18 + 1 unequal charges on the sphere S² with the Yukawa repulsion exp(−2r)/r

19 classical particles lie on the unit sphere in ℝ³: 18 of kind A with charge q = 1 and 1 of kind B with charge q = 10. A pair at chord distance r has the energy qq′ times exp(−2r)/r. Enclose the lowest total energy E₀.

Bounds are rounded outwards (lower ones down, upper ones up). Unless stated otherwise, gaps come from the printed bounds, and shares of the gap are rounded so that they add up.

Write exp(−2r)/r as f(t), with t = x·y = 1 − r²/2. The zonal polynomials of S² are P₁ = t, P₂ = (3t² − 1)/2, P₃ = (5t³ − 3t)/2, P₄ = (35t⁴ − 30t² + 3)/8, … By the addition theorem, Σ_ij z_i z_j P_k(t_ij) ≥ 0 for any weights z.

First take z = q. Then any h = Σ c_k P_k ≤ f with c₁, c₂, … ≥ 0 gives E₀ ≥ [784c₀ − 118h(1)]/2, as Σq = 28 and Σq² = 118. That is the Delsarte–Yudin problem for M = 392/59 ≈ 6.644 equal particles. If their low multipoles vanished, a particle's partners would have Σ t^j = M⟨t^j⟩ − 1, with the uniform average ⟨t^j⟩, that is −1, 1.2147, −1, 0.3288, … The best h of degree m touches f at the nodes t of their Gauss or Radau rule, with weights w, and proves 59 Σ w f. The table uses the unrounded t and w.
m | t (w) | f(t) | lower bound
1 | −0.177 (5.64) | 0.03029 | 10.0
2 | −1 (1.21), 0.046 (4.44) | 0.009158, 0.04572 | 12.62
3 | −0.852 (1.62), 0.095 (4.02) | 0.01107, 0.05045 | 13.02

A single h touches f at the same t for all pairs, whatever their charges. Instead give pairs of the kinds a and b their own h_ab = c_ab + Σ G_k[a, b] P_k ≤ f. If the matrices G_k are positive semidefinite, each multipole term T_k = ½ Σ_ij q_i q_j G_k[a_i, a_j] P_k(t_ij) is nonnegative, and E is a constant plus Σ_pairs qq′(f − h_ab) + Σ T_k. A certificate of degree 4, checked in interval arithmetic, is
h_AA = 0.11041 + 0.2201 P₁ + 0.1902 P₂ + 0.1205 P₃ + 0.049 P₄
h_AB = 0.06813 + 0.0998 P₁ + 0.0506 P₂ + 0.0094 P₃ − 0.0037 P₄
The lone B has no pair of its own, and G_k[B, B] = 0.0453, 0.0135, 0.0008, 0.0003. The G_k pass an exact positivity test, with determinants 1.0×10⁻⁵, 7.3×10⁻⁶, 8.0×10⁻⁶, 1.0×10⁻⁶. The constant is qq′c_ab for each pair, less ½q² Σ_k G_k[a, a] for each particle:
E₀ ≥ 153 × 0.11041 + 180 × 0.06813 − 9 × 0.5798 − 50 × 0.0599 = 20.94293.

Semidefinite programs give the best certificates. The middle columns are the dual optimum's nearest shell with at least 0.05 partners, as t (partners), and are uncertified.
degree | A around A | A around B | lower bound | seconds
1 | 0.022 (17) | −0.276 (18) | 11.2 | 0.07
2 | 0.335 (13.09) | −0.101 (14.29) | 15.79 | 0.1
4 | 0.615 (7.2) | 0.1 (10.45) | 20.95 | 0.2
5 | 0.672 (5.7) | 0.184 (8.59) | 22.044 | 0.2
7 | 0.7 (4.86) | 0.235 (7.45) | 22.482 | 0.3
12 | 0.702 (4.78) | 0.232 (7.5) | 22.495 | 0.5
20 | 0.702 (4.77) | 0.234 (7.45) | 22.498 | 0.95

The best of 800 numerical descents (point group Cs) has its nearest pairs in these ranges (up to four in a row).
pairs | t (partners) | energy of all such pairs
A around A | 0.75 to 0.55 (4.89), 0.44 (0.11), 0.37 (0.22), 0.28 to 0.27 (0.56) | 15.615
A around B | 0.28 to 0.22 (7), −0.3 to −0.42 (7), −0.85 to −0.88 (4) | 6.988
So 22.498 ≤ E₀ ≤ 22.603. Relative to the upper bound, the gap is 42% with a single h of degree 3, and with matrices 50% at degree 1, 30% at 2, 7.3% at 4, 2.5% at 5, 0.54% at 7, 0.48% at 12 and 0.46% at 20.

From unrounded values, the last gap comes from f − h on AA pairs (50%), T₁₀ (12%), T₇ (11%), T₅ (8%) and other terms, each no larger (19% in all). In the degree-20 certificate, the top eigenvectors of G₁, G₂, …, times the charges, weight a B 4.28, 2.45, 0.66, −0.74, −1.28, −0.96, 1.09 times as much as an A, against the charge ratio 10.